Ground-state phase diagram of the Ising model on the square lattice

The infinite square lattice consists of the integer points (x, y), with metric R² = x² + y². Each site has a spin σ = ±1, and H = Σ J σᵢσⱼ − Σ h σᵢ, counting each pair once, with couplings labelled by symmetry class.

class | R² | example | pairs per site
1 | 1 | (0,0) to (1,0) | 2
3 | 4 | (0,0) to (2,0) | 2

Bound the ground-state energy per site, E₀, for all real J₁, J₃ and h.

With spatial averages M = ⟨σ⟩ and C = ⟨σᵢσⱼ⟩, the energy per site is E = −hM + 2J₁C₁ + 2J₃C₃. An inequality that holds in every state of a small cluster can be averaged over all the cluster's symmetry images. That makes it a linear constraint on these moments in any configuration, periodic or not. Below, a, b, c, … are the values on a cluster's sites, in order, and brackets give the classes of their pairs. A star marks the image under reversal of all spins.

On the pair a (0,0), b (2,0) [in class 3], L₁ = ⟨(1−a)(1−b)⟩ = 1 − 2M + C₃ ≥ 0.
On (0,0), (1,0) [in class 1], L₂ = ⟨(1−a)(1−b)⟩ = 1 − 2M + C₁ ≥ 0.
On the straight row a (0,0), b (1,0), c (2,0) [ab, bc in class 1; ac in 3], ⟨(a−b+c)²⟩ = 3 − 4C₁ + 2C₃ ≥ 1, as the sum is odd, so L₃ = 1 − 2C₁ + C₃ ≥ 0.
On the sites of L₃, (a+b+c)² ≥ 1 gives L₄ = 1 + 2C₁ + C₃ ≥ 0.

These and their starred images, with the obvious 1 − C₃ ≥ 0, enclose a polytope with 6 vertices, listed here up to reversal. As E is linear, its least value at a vertex bounds E₀ from below.

vertex | k with Lₖ = 0 | M | C₁ | C₃ | E
I | 1, 2, 3 | 1 | 1 | 1 | 2J₁ + 2J₃ − h
II | 2, 2*, 4 | 0 | −1 | 1 | 2J₃ − 2J₁
III | 1, 2, 4 | 1/3 | −1/3 | −1/3 | (−2J₁ − 2J₃ − h)/3
IV | 1, 1*, 3, 4 | 0 | 0 | −1 | −2J₃

Periodic structures realize these:
I: σ = +1 everywhere.
II: σ = −1 only where x + y ≡ 0 mod 2 (2-site √2×√2 cell).
III: σ = −1 only where x − y ≡ 0 mod 3 (3-site cell).
IV: σ = −1 only where x − y ≡ 0, 1 mod 4 (4-site cell).

As all 6 are realized, the bound is always exact. A realized vertex is a ground state wherever no adjacent vertex (in brackets) is lower:
I: h ≥ 0 (I*), h ≥ 4J₁ (II), h ≥ 4J₁ + 4J₃ (III), h ≥ 2J₁ + 4J₃ (IV).
II: 4J₁ ≥ h (I), 4J₁ + h ≥ 0 (I*), 4J₁ ≥ 8J₃ + h (III), 4J₁ + h ≥ 8J₃ (III*).
III: 4J₁ + 4J₃ ≥ h (I), 8J₃ + h ≥ 4J₁ (II), 2J₁ + h ≥ 4J₃ (IV).
IV: 2J₁ + 4J₃ ≥ h (I), 2J₁ + 4J₃ + h ≥ 0 (I*), 4J₃ ≥ 2J₁ + h (III), 4J₃ + h ≥ 2J₁ (III*).

The last table starts from the box in which each moment has its own range, and admits the Lₖ by cluster size. It counts the region's vertices and those that a structure realizes. The searches whose results were kept took under 0.01 s, with candidate clusters and inequalities already listed.

inequalities | vertices | realized | relative volume
none | 8 | 2 | 4.50
up to 2 sites | 5 | 3 | 1.50
up to 3 sites | 6 | 6 | 1.00